Electrons at fillings 1/7, 1/3 and 1/2 of graphene's N = 1 Landau level, with Rytova–Keldysh screening

Spin-polarized electrons on the infinite plane are confined to graphene's N = 1 Landau level, with ν particles per flux quantum. Lengths are in magnetic lengths ℓ, and energies in e²/ℓ. The sheet is polarizable, with screening length 0.3. The pair potential is v(r) = ∫₀^∞ exp(−z) dz/√(r² + 0.09z²), with transform v̂(k) = 2π/(k(1 + 0.3k)). The level's form factor is F = 1 − (1/4)x, with x = k². We bound ε, the least interaction energy per particle less the uniform mean field, in this projected model.

Bounds are rounded outwards: lower ones and their terms down, and upper ones (the trial states' energies) up. Gaps and percentages come from the printed numbers.

The guiding centres Rⱼ have a structure factor s = ⟨|Σⱼ exp(ik·Rⱼ)|²⟩/N ≥ 0, averaged over angles and without the mean density's peak. Write x = k² and [f] = ∫s f exp(−x/2) dx. A particle has on average aₘ = 2ν − 2(−1)ᵐ + [Lₘ] ≥ 0 partners of relative angular momentum m, with Laguerre's Lₘ(x). The statistics make aₘ = 0 for even m. With U = (1 − (1/4)x)² v̂/(4π), ε = ε₀ + [U]/2, where ε₀ = −½∫U exp(−x/2) dx = −0.37257, rounded down. Since s ≥ 0, any W ≤ U has [W] ≤ [U]. A certificate is a W whose moment the constraints bound from below. Interval arithmetic proves each inequality for all x > 0.

Those are the pair constraints. For three-fermion operators O, ⟨O†O + OO†⟩ ≥ 0 gives matrix conditions on the same unknowns. T2 is for a pair with odd m and a hole with angular momentum j about it, up to some m + j. Its diagonal is aₘ/4 + [ψ] ≥ 1, where ψ = 2(i!/(i + l)!) xˡ Lᵢ⁽ˡ⁾(x)² exp(−x/2), i = min(m, j) and l = |m − j|. T1 is for three particles, up to some total angular momentum, and starts with 3a₁ + a₃ ≥ 16 − 16/(3ν).

ν = 1/7.
W = 0.2817L₀ + 0.1497L₁ + 0.0767L₂ + 0.0324L₃ + 0.0124L₄ + 0.0043L₅ = 0.5572 − 0.4714x + 0.2913x²/2 − 0.125x³/6 + 0.0339x⁴/24 − 0.0043x⁵/120 ≤ U

x | 0.5 | 1.3 | 2 | 5.1 | 7 | 13.1
U | 0.4466 | 0.1489 | 0.0621 | 0.0100 | 0.0593 | 0.3428
W | 0.3554 | 0.1487 | 0.0518 | 0.0098 | 0.0376 | 0.3154

So [W] = 0.3688 − 1.1144ν + 0.1497a₁ + 0.0324a₃ + 0.0043a₅, and ε ≥ −0.37257 + 0.10480 = −0.26777.

ν = 1/3. Use T2 for m = 1 and j = 2, with ψ = x(2 − x)² exp(−x/2). The optimum with pair constraints alone violates it, with a₁/4 + [ψ] = 0.851.
W = 0.1625L₀ + 0.07645L₁ + 0.0244L₂ + 0.0027L₃ + 0.0158ψ = 0.26605 − 0.13335x + 0.0325x²/2 − 0.0027x³/6 + 0.0158ψ ≤ U

x | 0.5 | 1 | 2.4 | 4 | 5.9 | 12.9
U | 0.4466 | 0.2163 | 0.0353 | 0 | 0.0269 | 0.3317
W | 0.2172 | 0.1581 | 0.0352 | −0.0019 | 0.0267 | 0.3223

So [W] = 0.2313 − 0.5321ν + 0.0725a₁ + 0.0027a₃ + 0.0158(a₁/4 + [ψ] − 1), and ε ≥ −0.37257 + 0.02696 = −0.34561.

ν = 1/2. Use T2 for m = 1 and j = 4, with ψ = (1/12)x³(4 − x)² exp(−x/2). The optimum with pair constraints alone violates it, with a₁/4 + [ψ] = 0.590.
W = 0.238L₀ + 0.1395L₁ + 0.057L₂ + 0.044L₃ + 0.015L₄ − 0.002L₆ + 0.03ψ = 0.4915 − 0.4335x + 0.249x²/2 − 0.064x³/6 − 0.015x⁴/24 + 0.012x⁵/120 − 0.002x⁶/720 + 0.03ψ ≤ U

x | 0.5 | 1 | 2.4 | 5 | 7 | 10 | 18.9
U | 0.4466 | 0.2163 | 0.0353 | 0.0084 | 0.0593 | 0.1826 | 0.6926
W | 0.3075 | 0.1850 | 0.0341 | 0.0073 | −0.0148 | −0.4815 | −0.1451

So [W] ≥ 0.02216 + 0.03(a₁/4 + [ψ] − 1) + 0.044(3a₁ + a₃ − 16/3), and ε ≥ −0.37257 + 0.01108 = −0.36149.

Upper bounds come from Hartree–Fock states. Uniform occupation gives νε₀, and each density wave adds its direct energy less its exchange.

State | ν = 1/7 | ν = 1/3 | ν = 1/2
uniform occupation | −0.0532 | −0.1241 | −0.1862
stripes | −0.2120 (period 5.8) | −0.2813 (period 4.4) | −0.3095 (period 4.2)
triangular Wigner crystal | −0.2507 | −0.3089 | −0.3190
triangular crystal of 2-particle bubbles | −0.1466 | −0.2747 | −0.3132
triangular crystal of 3-particle bubbles | – | −0.2321 | −0.2991

Optimized lower bounds follow, first from the pair constraints up to a given m, and last with one group of them left out.

Constraints | ν = 1/7 | ν = 1/3 | ν = 1/2 | Time
s ≥ 0 alone | −0.3726 | −0.3726 | −0.3726 | –
m ≤ 1 | −0.3392 | −0.3647 | −0.3726 | 0.04 s
m ≤ 3 | −0.2829 | −0.3479 | −0.3726 | 0.04 s
m ≤ 5 | −0.2675 | −0.3479 | −0.3726 | 0.05 s
m ≤ 7 | −0.2621 | −0.3479 | −0.3700 | 0.06 s
m ≤ 11 | −0.2601 | −0.3466 | −0.3698 | 0.1 s
m ≤ 15 | −0.2601 | −0.3461 | −0.3698 | 0.1 s
m ≤ 19 | −0.2600 | −0.3460 | −0.3698 | 0.1 s
pairs and T1 to 15 | −0.2600 | −0.3460 | −0.3561 | 0.2 s
pairs and T2 to 4 | −0.2600 | −0.3445 | −0.3685 | 0.2 s
pairs and T2 to 10 | −0.2600 | −0.3381 | −0.3527 | 0.4 s
pairs and T1 to 15 and T2 to 16 | −0.2598 | −0.3363 | −0.3514 | 1.3 s
m ≤ 19 without the statistics' zeros | −0.2601 | −0.3474 | −0.3716 | –
m ≤ 19 without aₘ ≥ 0 | −0.3681 | −0.3691 | −0.3700 | –

With gaps relative to the best trial state's gain over uniform occupation:
At ν = 1/7, −0.2598 ≤ ε ≤ −0.2507 (4.6%); T1 and T2 close 2.2% of the gap that pairs leave.
At ν = 1/3, −0.3363 ≤ ε ≤ −0.3089 (15%); T1 and T2 close 26% of the gap that pairs leave.
At ν = 1/2, −0.3514 ≤ ε ≤ −0.3190 (24%); T1 and T2 close 36% of the gap that pairs leave.

The first amplitudes at the relaxations' optima are uncertified, and 0 means under 0.0005.

m | 1 | 3 | 5 | 7
pseudopotential Vₘ | 0.456 | 0.289 | 0.223 | 0.189
ν = 1/7: aₘ with pair constraints | 0 | 0 | 0 | 0
with T1 and T2 | 0 | 0 | 0 | 0
in the best trial state | 0 | 0.01 | 0.10 | 0.39
ν = 1/3: aₘ with pair constraints | 0 | 0.38 | 4.95 | 0.90
with T1 and T2 | 0 | 1.48 | 2.34 | 1.24
in the best trial state | 0.28 | 1.40 | 2.08 | 1.52
ν = 1/2: aₘ with pair constraints | 0.17 | 4.59 | 1.71 | 0
with T1 and T2 | 0.71 | 3.20 | 2.04 | 1.28
in the best trial state | 1.18 | 2.57 | 1.99 | 1.50